A spin-1 Coulomb problem with Rashba coupling, in an in-plane Zeeman field

In effective atomic units, H = ½p² + 2(S_xp_y − S_yp_x) − 2S_x − 1/r, with spin-1 matrices S. Enclose E, the lowest level with even parity under x → −x combined with 2S_x² − 1, in the 2D continuum.

Bounds are rounded outwards (lower ones down, upper ones up). Gaps and percentages come from the printed numbers.

Without the attraction, H₀ has the lowest band ½p² − √((2p_y − 2)² + (2p_x)²). At its minimum the spin lies along the field, and the energy is E₀ = −2²/2 − 2 = −4. Below, a label (m, spin) stands for its normalized projection on the mirror sector, so that m = 0 with +1 has the spinor (|+1⟩ + |−1⟩)/√2.

Absorbing the coupling into a matrix gauge field costs at most (4 + 4)/2, so the diamagnetic inequality gives E ≥ −2 − 4 − 2 = −8. Giving 0.245p² to the attraction puts its lowest level in this sector, n = 1/2, at −2/0.49. Then the band of H₀ − 0.245p² starts at −2²/1.02 − 2 = −302/51. Together, E ≥ −10.004. From above, the trial function e^(−λr) with n, m, spin = 1/2, 0, 0 has ⟨H⟩ = 0.5λ² − 2λ, and λ = 2 gives E ≤ −2.

To prove E ≥ ε, show that H − ε has no negative eigenvalue. For a share t of the kinetic energy, write H − ε = [t(p² + λ²)/2 − 1/r] + W. The bracket is diagonal in the Sturmians, which are Coulomb functions with the common exponent λ and ⟨1/r⟩ = 1. Its entries are tλn − 1, with n = radial nodes + |m| + ½, so only the first few are negative. If W ≥ 0, then W ≥ WP(PWP)⁻¹PW for any projector P (Aronszajn), and with P on a few Sturmians that leaves a finite matrix.

Now P takes all Sturmians with n ≤ N. The upper bound is Rayleigh–Ritz's in the same shells, with its own λ, and both are checked in interval arithmetic.
N | functions | λ | t | lower | upper | gap/binding | seconds, given λ
1/2 | 2 | 3.5 | 0.36 | −7.43 | −4.0 | 1.4 | 0.009
3/2 | 7 | 3 | 0.35 | −6.73 | −6.12 | 0.24 | 0.009
5/2 | 15 | 3 | 0.33 | −6.533 | −6.437 | 0.039 | 0.01
9/2 | 40 | 3 | 0.33 | −6.49163 | −6.4892 | 9.8e-4 | 0.01
13/2 | 77 | 3 | 0.33 | −6.490678 | −6.490621 | 2.3e-5 | 0.02
19/2 | 155 | 3 | 0.33 | −6.49065568 | −6.49065547 | 8.4e-8 | 0.03
The binding energy obeys 2.49065547 ≤ E₀ − E ≤ 2.49065568, and relative gaps use its lower end. The earlier lower bounds fall short of the best upper one by 61% (diamagnetic inequality) and 141% (shared kinetic energy).

Keeping only the lowest angular momenta, at N = 13/2 and the same λ, with t searched afresh:
max abs(m) | its weight in ψ at N = 19/2 (uncertified) | lower | upper
0 | 0.6516 | −7.38 | −3.9
1 | 0.3179 | −6.64 | −6.30
2 | 0.0292 | −6.4969 | −6.4834
3 | 0.0012 | −6.49088 | −6.49036
4 | 4.2e-5 | −6.490682 | −6.490613

The best Ritz function's moments (uncertified), with the first trial's in brackets, are ⟨1/r⟩ ≈ 4.50 (4.00), ⟨r⟩ ≈ 0.427 (0.500), ⟨S_xp_y − S_yp_x⟩ ≈ −2.41 (0) and ⟨S_x⟩ ≈ 0.913 (0).

Other levels, bounded the same way:
sector | level | lower | upper | level − E ≥ | ≤
odd mirror parity | 1 | −4.8365 | −4.8364 | 1.6541 | 1.6543

Varying a factor on the coupling:
factor | E₀ | binding at least | at most
0.3 | −2.18 | 2.0522 | 2.0523
0.7 | −2.98 | 2.2624 | 2.2627
1 | −4 | 2.4906 | 2.4907
1.4 | −5.92 | 2.8408 | 2.8409